Casimir inequalities for the spin-(1, ½, ½, 1) Heisenberg chain of linked squares

Each cell n ∈ ℤ has spins aₙ, bₙ, cₙ and dₙ of lengths 1, ½, ½ and 1 (ħ = 1), and

H = Σₙ [2 (aₙ·bₙ + aₙ·cₙ + bₙ·dₙ + cₙ·dₙ) + 3 dₙ·aₙ₊₁].

Bound the ground-state energy per cell, e, in exact rationals by adding angular momenta.

Bounds and percentage ranges are rounded outwards (lower ends down, upper ends up). The gap and percentages come from the printed bounds.

Averaged over n, let x = ⟨aₙ·bₙ + aₙ·cₙ + bₙ·dₙ + cₙ·dₙ⟩/4 and y = ⟨dₙ·aₙ₊₁⟩, so that e = 8x + 3y. A block here is two groups of spins, with one coupling inside each and one between them. The pairs in a group of total length A add up to [A(A + 1) − Σs(s + 1)]/2, and groups of lengths A ≥ B have a scalar product in [−B(A + 1), AB]. A block's lowest level, averaged over its images under the lattice's symmetries, is a linear inequality on the means, and a linear program combines these.

Single bonds give x ≥ −1 and y ≥ −2, so e ≥ −8 − 6 = −14.

Blocks of three spins:
- b₁·(a₁ + d₁) ≥ −½×(2 + 1), so x ≥ −3/4 (the last optimum had −1).
- d₁·(c₁ + a₂) ≥ −1×(3/2 + 1), so x + y ≥ −5/2 (was −3).
Then e = 5x + 3(x + y) ≥ −15/4 − 15/2 = −45/4 = −11.25. An optimal point is x = −3/4, y = −7/4.

Blocks of four spins:
- d₁·(b₁ + c₁ + a₂) ≥ −1×(2 + 1), so 2x + y ≥ −3 (was −13/4).
Then e = 2x + 3(2x + y) ≥ −3/2 − 9 = −21/2 = −10.5. An optimal point is x = −3/4, y = −3/2. Such blocks of five or six gain nothing in x and y alone.

All two-group blocks of up to six among seven consecutive spins (ordered a₁, b₁, c₁, d₁, a₂, …), with 11 unknowns, stay at −21/2.

From above, take products of blocks in which two groups at full length are coupled to their least total spin. The projection theorem gives the moments, and a bond between blocks has their product. Periods of 1 and 2 cells were searched.
- Single spins, repeated every two cells: point a₁, d₁, b₂, c₂ up and b₁, c₁, a₂, d₂ down. Then x = −1/2 and y = −1, so e ≤ −7.
- Pairs: nothing lower was found.
- Up to five spins, repeated every two cells: couple d₁ + b₂ + c₂ (spin 2) with a₂ to total spin 1, pointing down, so that, for example, ⟨d₁·a₂⟩ = −3/2, ⟨a₂·b₂⟩ = −3/4, ⟨dᶻ₁⟩ = −3/4, ⟨bᶻ₂⟩ = −3/8 and ⟨aᶻ₂⟩ = 1/2; likewise d₂ + b₃ + c₃ with a₃, pointing up. Then x = (−4×3/4 − 4×9/32)/8 = −33/64 and y = −3/2, so e ≤ −69/8 = −8.625.

Numerically, locally translation-invariant density matrices on 9 spins certify e ≥ −9.983 (2 s for the best cluster tried), and a matrix-product state of bond dimension 32 certifies e ≤ −9.861 (0.8 s). The gap between the rational bounds −21/2 and −69/8 is 1.875, about 19% of |e| ≈ 9.861. By the numerical bounds, the rational lower bound's own error is 27 to 35% of that gap.

The matrix-product state has x = −0.6705 and y = −1.4990 (uncertified). Its excess over −21/2 is the sum of each inequality's slack times its multiplier:

inequality | slack | multiplier | product
x ≥ −3/4 | 0.0795 | 2 | 0.1590
2x + y ≥ −3 | 0.1600 | 3 | 0.4800

These products, from the rounded means, add up to 0.6390.

With coupling J on the y bonds, e = 8x + Jy. The inequalities above give:

J | optimal x, y | e ≥
0 to 4 | −3/4, −3/2 | −6 − (3/2)J
4 to 8 | −1/2, −2 | −4 − 2J